Making a bootstrap see the offset charge of a Cooper-pair box with Josephson energy −cos φ + cos 2φ + 0.5 cos 4φ

An island has H = 4(n − g)² + V in units of e²/2C, with V = −cos φ + cos 2φ + 0.5 cos 4φ and offset charge g = 0.3. The phase has period 2π, and n = −i d/dφ counts Cooper pairs, with no cut-off. Bound the ground energy E₀.

Bounds, including those on the charging energy, ε and the shift, are rounded outwards (lower ones down, upper ones up). Gaps and percentages come from the printed numbers.

The charging energy is 4n² − 2.4n + 0.36. With u = exp(iφ), n − g has the same commutators as n, so squares alone can't prove more than the ground energy at g = 0. But charges are integers, which makes P = n(n − 1) nonnegative.

Subtracting
  2n(n − 1)
leaves the charging energy 2n² − 0.4n + 0.36, which is at least 0.34 for all real n. Its offset can only raise the energy, so E₀ ≥ 0.34 + min ε, where ε is the local energy of any exp F under 2n² + V. Take
  F = 0.34 cos φ − 0.12 cos 2φ − 0.01 cos 4φ
  ∂F = −0.34 sin φ + 0.24 sin 2φ + 0.04 sin 4φ
  ε = −0.1748 − 0.1568 cos φ + 0.1364 cos 2φ − 0.136 cos 3φ + 0.2376 cos 4φ − 0.0272 cos 5φ + 0.0192 cos 6φ + 0.0016 cos 8φ
A sum of squares proves ε ≥ −0.44, so E₀ ≥ −0.1. On the charge states −1, 0, 1, 2,
  H = [6.76, −0.5, 0.5, 0; −0.5, 0.36, −0.5, 0.5; 0.5, −0.5, 1.96, −0.5; 0, 0.5, −0.5, 11.56],
and the vector (0.06, 1, 0.26, −0.03) gives E₀ ≤ 0.188.

Level L imposes ⟨O†O⟩ ≥ 0 on products of up to L of V's exponentials, or up to L − 1 and one charge, and ⟨O†PO⟩ ≥ 0 on products of up to L − 1. The duals are checked exactly. The gap is the distance to the best upper bound, relative to the shift E₀(g) − E₀(0) ≈ 0.309.

L | free moments | lower bound without P | with P | gap | seconds
1 | 12 | −0.19 | 0.05 | 0.40 | 0.02
2 | 35 | −0.13453 | 0.17436 | 8.2×10⁻⁴ | 0.06
3 | 59 | −0.13450415 | 0.17461393 | 1.3×10⁻⁷ | 0.2

A trial state with |n| ≤ 30 gives E₀ ≤ 0.17461397. At g = 0, the last bound without P and a similar trial state put E₀(0) in [−0.13450415, −0.13450414], so the shift lies in [0.30911807, 0.30911812]. At level 2 the heaviest term with P is about 2.3 O†PO, with O ≈ 1 − 0.1u⁻¹, rounded to tenths and without any smaller terms.

kept at level 2 (selected cases) | lower bound | part of the full gain
no P | −0.1346 | 0%
only ⟨P⟩ ≥ 0 | 0.1111 | 79.5%
everything | 0.1743 | 100%

The last optimum without P has ⟨n⟩ = g and ⟨n(n − 1)⟩ = −0.18, which no integer charge allows.

As the offset varies:

g | E₀, from level 2 and a trial state
0.1 | [−0.09876, −0.09860]
0.2 | [0.00699, 0.00721]
0.4 | [0.37312, 0.37344]
0.5 | [0.48703, 0.48768]